Free energy of the Blume–Capel model on the stacked Lieb lattice

The infinite stacked Lieb lattice has sites A, B and C in each cell (x,y,z). The bonds are A–A(0,0,1), A–B, A–B(−1,0,0), A–C, A–C(0,−1,0), B–B(0,0,1), C–C(0,0,1) and their translates, where a bare letter means cell 0. Each site has a spin σ = +1, 0 or −1. The Boltzmann weight has a factor (1/2)^(σᵢσⱼ) for each bond and (1/4)^(σᵢ²) for each site. Z sums these weights on a box of N sites with free boundaries. Bound p = lim (ln Z)/N, which is −βf per site.

Bounds are rounded outwards (lower ones down, upper ones up). Gaps and percentages come from the printed numbers.

Label sublattices by z mod 2, and give the states +, 0, − independent probabilities (227/280, 13/70, 1/280) on A₀; (1/280, 13/70, 227/280) on A₁; (1/75, 26/75, 16/25) on B₀ and C₀; (16/25, 26/75, 1/75) on B₁ and C₁. By Gibbs–Bogoliubov, p is at least any state's entropy plus its mean log weight, here 0.6413 − 1.1534 ln(1/2) + 0.7070 ln(1/4), so p ≥ 0.4606.

Order the sites by z, then y, then x, then letter, and write the weight as a product of one factor W per site, which depends on that site and on a few earlier ones, its shield. Summing over the last site turns its W into a number R(shield), and so on backwards, so each site multiplies Z by between min R and max R. Moving a positive factor from some sites in one W to their translates in another leaves p unchanged, and can make R more even. Each site is numbered 0, and its shield 1, 2, … is the first k of its list, but always includes those before the semicolon, with which it interacts.
A: B(−1,0,0), C(0,−1,0), A(0,0,−1); C(0,0,−1), B(0,0,−1), C(1,−1,0), A(0,1,−1), A(1,0,−1)
B: A, B(0,0,−1); C(1,−1,0), A(1,0,−1), C(1,0,−1), B(1,0,−1), C(2,−1,0), A(1,1,−1)
C: A, C(0,0,−1); A(0,1,−1), B(0,1,−1), C(0,1,−1), B(−1,1,−1), C(−1,0,0), A(1,1,−1)
Shield states are listed up to reversing all spins.

With nothing moved, only the sites that interact with site 0 matter.
A: W = (1/2)^(σ₀σ₁ + σ₀σ₂ + σ₀σ₃) · (1/4)^(σ₀²), so R(+++) = 1/32 + 1 + 2 = 97/32, R(++0) = R(+0+) = R(0++) = 1/16 + 2 = 33/16, R(+0−) = R(+−0) = R(0+−) = R(000) = 2×1/4 + 1 = 3/2, and otherwise R = 13/8.
B: W = (1/2)^(σ₀σ₁ + σ₀σ₂) · (1/4)^(σ₀²), so R(++) = 1/16 + 2 = 33/16, R(+0) = R(0+) = 1/8 + 1 + 1/2 = 13/8, R(+−) = R(00) = 2×1/4 + 1 = 3/2.
C: W = (1/2)^(σ₀σ₁ + σ₀σ₂) · (1/4)^(σ₀²), so R(++) = 1/16 + 2 = 33/16, R(+0) = R(0+) = 1/8 + 1 + 1/2 = 13/8, R(+−) = R(00) = 2×1/4 + 1 = 3/2.
Hence 3/2 × 3/2 × 3/2 ≤ e^(3p) ≤ 97/32 × 33/16 × 33/16, and 0.405 ≤ p ≤ 0.853.

At k = 3, move factors from 1,2 of A to 0,3 of B and 2,3 of A to 0,3 of C.
A: W = (1/2)^(σ₀σ₁ + σ₀σ₂ + σ₀σ₃) · (1/4)^(σ₀²) · (5/6)^(σ₁σ₂ + σ₂σ₃), so R(+++) = 2.105, R(++0) = R(0++) = 1.719, R(+0+) = 2.063, R(+0−) = R(000) = 2×0.250 + 1 = 1.500, R(+−+) = 0.180 + 1.440 + 0.720 = 2.340, R(+−0) = R(0+−) = 1.800, and otherwise R = 1.625.
B: W = (1/2)^(σ₀σ₁ + σ₀σ₂) · (1/4)^(σ₀²) · (6/5)^(σ₀σ₃), so R(+++) = 229/120, R(++0) = 33/16, R(++−) = 5/96 + 1 + 6/5 = 1081/480, R(+0+) = R(0++) = 47/30, R(+00) = R(0+0) = 13/8, R(+0−) = R(0+−) = 409/240, R(+−+) = R(+−−) = R(00+) = 181/120, R(+−0) = R(000) = 2×1/4 + 1 = 3/2.
C: W = (1/2)^(σ₀σ₁ + σ₀σ₂) · (1/4)^(σ₀²) · (6/5)^(σ₀σ₃), so R(+++) = 229/120, R(++0) = 33/16, R(++−) = 5/96 + 1 + 6/5 = 1081/480, R(+0+) = R(0++) = 47/30, R(+00) = R(0+0) = 13/8, R(+0−) = R(0+−) = 409/240, R(+−+) = R(+−−) = R(00+) = 181/120, R(+−0) = R(000) = 2×1/4 + 1 = 3/2.
Hence, rounding outwards, 1.500 × 3/2 × 3/2 ≤ e^(3p) ≤ 2.340 × 1081/480 × 1081/480, and 0.405 ≤ p ≤ 0.825.

Next, arbitrary moved factors are optimized for each side separately, the lower one by a local search. The upper bound is then the Markov entropy decomposition, which replaces the entropy per site by that of a site given its shield. Gaps are relative to Δ = p − 0.1744, the gain over uniformly random states, which is 0.333 at the midpoint of the best bounds.
k | shield states | p ≥ | p ≤ | gap/Δ | time
2 | 24 | 0.407 | 0.637 | 69% | 0.1 s
3 | 42 | 0.418 | 0.597 | 54% | 0.1 s
4 | 123 | 0.449 | 0.570 | 36% | 0.1 s
5 | 366 | 0.464 | 0.546 | 25% | 0.2 s
6 | 1,095 | 0.472 | 0.540 | 20% | 0.5 s
7 | 3,282 | 0.476 | 0.538 | 19% | 2 s
8 | 9,843 | 0.480 | 0.534 | 16% | 15 s

Adding B(0,0,−1) for A, C(1,0,−1) for B and C(0,1,−1) for C at k = 5 divides the gap by 1.5, while adding A(0,1,−1) for A, C(2,−1,0) for B and C(−1,0,0) for C at k = 7 removes 8.8% of it. The table's lower bounds first beat the product state's at k = 5. The Bethe approximation, 0.4984, is not excluded by the bounds. At k = 5, the upper bound is 0.853 with nothing moved, 0.637 with one-site factors, 0.551 with pairs and 0.546 with triples, as with all factors.

The local distribution that attains the k = 8 upper bound has, uncertified, ⟨σᵢσⱼ⟩ = −0.328 and ⟨σᵢ²⟩ = 0.577, against −0.494 and 0.707 in the product state. With the weight (1/4)^(σᵢ²) changed to w^(σᵢ²), the bounds on p are these.
w | product state ≥ | k = 5 ≥ | k = 5 ≤
1/10 | 0.182 | 0.1981 | 0.2059
1/6 | 0.287 | 0.322 | 0.353
1/5 | 0.336 | 0.380 | 0.430
1/4 | 0.460 | 0.464 | 0.546
1/3 | 0.681 | 0.592 | 0.734
2/5 | 0.833 | 0.685 | 0.872
3/5 | 1.192 | 0.924 | 1.212